SU(4) electrons at fillings 2/5, 2/3 and 7/3 of the n = 1 Landau level, near a stronger dielectric

Electrons with four degenerate flavours on the infinite plane are confined to the n = 1 Landau level, with ν particles per flux quantum. Lengths are in magnetic lengths ℓ, and energies in e²/ℓ. A half-space with 3 times the host's permittivity begins at distance 3, which gives each unit charge an image −0.5. The pair potential is v(r) = 1/r − 0.5/√(r² + 36), with transform v̂(k) = 2π(1 − 0.5 exp(−6k))/k. The level's form factor is F = 1 − (1/2)x, with x = k². We bound ε, the least interaction energy per particle less the uniform mean field, over all flavour states, in this projected model.

Bounds are rounded outwards: lower ones and their terms down, and upper ones (the trial states' energies) up. Gaps and percentages come from the printed numbers.

The guiding centres Rⱼ have a structure factor s = ⟨|Σⱼ exp(ik·Rⱼ)|²⟩/N ≥ 0, averaged over angles and without the mean density's peak. Write x = k² and [f] = ∫s f exp(−x/2) dx. A particle has on average aₘ = 2ν − 2(−1)ᵐ + [Lₘ] ≥ 0 partners of relative angular momentum m, with Laguerre's Lₘ(x). Swapping a pair's flavours gives −(−1)ᵐ, so the SU(4) generators' structure factor, also nonnegative, has moments [Lₘ]′ = 15/2 − (5/4)aₘ for even m and −15/2 + (3/4)aₘ for odd m. Pairs of holes can't be negative in number either, so aₘ ≥ 20 − 40/ν for odd m and 12 − 24/ν for even m. With U = (1 − (1/2)x)² v̂/(4π), ε = ε₀ + [U]/2, where ε₀ = −½∫U exp(−x/2) dx = −0.43126, rounded down. Since s ≥ 0, any W ≤ U has [W] ≤ [U], and any Y ≥ 0 has [Y] ≥ 0. A certificate is a W whose moment the constraints bound from below. Interval arithmetic proves each inequality for all x > 0.

ν = 2/5.
W = 0.09865L₀ − 0.000075L₁ + 0.095975L₂ + 0.012125L₃ = 0.206675 − 0.22825x + 0.13235x²/2 − 0.012125x³/6 ≤ U
Y = 0.0002L₀ − 0.0001L₁ + 0.0001L₂ − 0.0001L₃ = 0.0001 + 0.0002x − 0.0002x²/2 + 0.0001x³/6 ≥ 0

x | 0.5 | 1 | 2.2 | 4 | 9.2 | 15
U | 0.3949 | 0.1248 | 0.0034 | 0.2500 | 2.136 | 5.454
W | 0.1088 | 0.0426 | 0.0033 | 0.2231 | 2.134 | 4.852
Y | 0.0002 | 0.0002 | 0.0002 | 0.0004 | 0.0065 | 0.0369

So [W] − [Y]′ = 0.3614 − 0.41335ν + 0.0989a₀ + 0.0961a₂ + 0.0122a₃, and ε ≥ −0.43126 + 0.09803 = −0.33323.

ν = 2/3.
W = 0.091L₀ + 0.089L₂ + 0.008L₃ = 0.188 − 0.202x + 0.113x²/2 − 0.008x³/6 ≤ U

x | 0.5 | 1 | 2.1 | 4 | 7 | 12.7
U | 0.3949 | 0.1248 | 0.0009 | 0.2500 | 1.181 | 4.016
W | 0.1010 | 0.0412 | 0.0006 | 0.1987 | 1.085 | 4.004

So [W] = 0.344 − 0.376ν + 0.091a₀ + 0.089a₂ + 0.008a₃, and ε ≥ −0.43126 + 0.04666 = −0.38460.

ν = 7/3. No short certificate was found that gains much.

Upper bounds come from Hartree–Fock states with full flavours and one partly filled. Uniform occupation f of a flavour gives its particles fε₀.

State | ν = 2/5 | ν = 2/3 | ν = 7/3
uniform occupation | −0.1725 | −0.2875 | −0.3901
stripes | −0.2863 (period 5) | −0.3492 (period 5) | −0.4078 (period 5)
triangular Wigner crystal | −0.2883 | −0.3548 (of holes) | −0.4094
triangular crystal of 2-particle bubbles | −0.2942 | −0.3529 (of holes) | −0.4088
triangular crystal of 3-particle bubbles | −0.2766 | −0.3372 (of holes) | −0.4043

Optimized lower bounds follow, first from the pair constraints up to a given m, and last with one group of them left out.

Constraints | ν = 2/5 | ν = 2/3 | ν = 7/3 | Time
s ≥ 0 alone | −0.4313 | −0.4313 | −0.4313 | –
m ≤ 1 | −0.4313 | −0.4313 | −0.4313 | 0.04 s
m ≤ 3 | −0.3313 | −0.3844 | −0.4313 | 0.07 s
m ≤ 5 | −0.3311 | −0.3844 | −0.4313 | 0.1 s
m ≤ 7 | −0.3309 | −0.3843 | −0.4313 | 0.1 s
m ≤ 11 | −0.3308 | −0.3843 | −0.4313 | 0.2 s
m ≤ 15 | −0.3308 | −0.3843 | −0.4313 | 0.2 s
m ≤ 19 | −0.3308 | −0.3843 | −0.4313 | 0.3 s
m ≤ 19 without aₘ ≥ 0 | −0.4313 | −0.4313 | −0.4313 | –
m ≤ 19 without the flavour channel | −0.3308 | −0.3843 | −0.4313 | –
m ≤ 19 without hole pairs | – | – | −0.4313 | –

With gaps relative to the best trial energy:
At ν = 2/5, −0.3308 ≤ ε ≤ −0.2942 (12%); at maximal polarization, the pair constraints of the one partly filled flavour give ε ≥ −0.3304.
At ν = 2/3, −0.3843 ≤ ε ≤ −0.3548 (8.3%); at maximal polarization, the pair constraints of the one partly filled flavour give ε ≥ −0.3735.
At ν = 7/3, −0.4313 ≤ ε ≤ −0.4094 (5.3%); at maximal polarization, the pair constraints of the one partly filled flavour give ε ≥ −0.4148.

The first amplitudes at the relaxations' optima are uncertified, and 0 means under 0.0005. They're left out for ν = 7/3.

m | 0 | 1 | 2 | 3 | 4 | 5 | 6 | 7
pseudopotential Vₘ | 0.533 | 0.342 | 0.379 | 0.247 | 0.197 | 0.168 | 0.148 | 0.133
ν = 2/5: aₘ with pair constraints | 0 | 0.59 | 0 | 0 | 0 | 5.33 | 1.18 | 0
in the best trial state | 0 | 1.14 | 0 | 0.86 | 0 | 1.68 | 0 | 2.07
ν = 2/3: aₘ with pair constraints | 0 | 2.35 | 0 | 0 | 3.50 | 2.35 | 0 | 0
in the best trial state | 0 | 2.14 | 0 | 2.70 | 0 | 3.04 | 0 | 2.76